Dicke model of 4 qubits with a diamagnetic term and a direct dipole coupling

N = 4 qubits with Pauli matrices X, Y, Z couple to an untruncated mode through q = a + a† and y = ΣXᵢ/√N. In units of a's quantum,
H = a†a + 0.75ΣZᵢ + 0.25q² + 0.6qy − 0.1y².
Enclose the ground energy E over all spin sectors, and ⟨q²⟩.

Bounds and percentage ranges are rounded outwards (lower ends down, upper ends up), and product states' energies are rounded up. Gaps and percentage errors come from the printed numbers.

With |A|² = A†A, a†a = |a − a†|²/4 + q²/4 − 1/2, so the commuting coordinates x = (q, y) have the potential xᵀKx/4, with K = [2, 1.2; 1.2, −0.4]. The qubits' splitting is Δ = 1.5. If their total spin were an oscillator (Holstein–Primakoff), the squared frequencies would be the eigenvalues of diag(1, 1.5)(K + diag(0, 1.5)), so z² − 3.65z + 1.14 = 0 and z ≈ 0.345, 3.31. The unrounded roots estimate E as (Σ√z − 2.5)/2 − 3 ≈ −3.0474. A product state with ⟨X⟩ = 0, and each mode in its best Gaussian state, gives E ≤ −2.8928. Ritz's method on 405 permutation-symmetric states about it gives E ≤ −3.0177, a gain of C ≈ 0.125.

From below, subtract |A|²/4 for one operator A on each mode and each qubit, as if the ground state were a Gaussian in x.
For a: A = (a − a†) + 1.3q + 0.48y. Its commutator leaves (1.3 − 1)/2 = 0.15.
For a qubit: A = −icY + 1.32(X − y/√4) + (0.55q + 1.05y)/√4. Its own X has the weight 1.32 + (1.05 − 1.32)/4 = 1.2525, so c = 1.5/1.2525 ≈ 1.1976 makes the commutator supply 0.75Z. In the sum over the group, Σ(X − y/√N)² = N − y² and its cross terms cancel, so the group costs 4(c² + 1.32²)/4 ≤ 3.1767.
Let W's rows be the linear forms in x that end each A. What is left of K is
K + diag(0, 1.32²) − WᵀW = [0.0075, −0.0015; −0.0015, 0.0095].
That is positive semidefinite, with the nonzero pivots 0.0075, 0.0092, so E ≥ 0.15 − 3.1767 = −3.0267.

With more digits, and with parts of W left out:
restriction | lower bound | gap/C | time
no x in the mode's A (adiabatic) | −3.606 | 4.7 | 10 ms
W diagonal | −3.553 | 4.3 | 10 ms
no q in the qubits' A | −3.122 | 0.83 | 10 ms
no y in the mode's A | −3.135 | 0.94 | 10 ms
no restriction | −3.0212 | 0.028 | 10 ms
The oscillator estimate is too low by 20% to 24% of C.

Re-optimized squares give H + 0.05q² ≥ −2.9758 and H − 0.05q² ≥ −3.0713. Subtracting E ≤ −3.0177 and dividing shows 0.838 ≤ ⟨q²⟩ ≤ 1.072 in the ground state, where a's vacuum has 1.

With one thing changed, and C taken afresh in each row:
change | product state's ⟨X⟩ | its energy | oscillator estimate | E | gap/C
mode–qubit couplings × 0.25 | 0 | −2.892893 | −2.907606 | [−2.904726, −2.904698] | 0.0024
× 0.5 | 0 | −2.89289 | −2.92971 | [−2.92493, −2.92475] | 0.0056
× 0.75 | 0 | −2.89289 | −2.97153 | [−2.96162, −2.96075] | 0.013
× 1.5 | 0.624 | −2.984 | unstable | [−3.294, −3.246] | 0.18
× 2 | 0.882 | −3.780 | unstable | [−4.061, −3.882] | 1.8
each N × 4 | 0 | −11.8928 | −12.0474 | [−12.0390, −12.0368] | 0.015
each N × 20 | 0 | −59.89289 | −60.04736 | [−60.04552, −60.04489] | 0.0041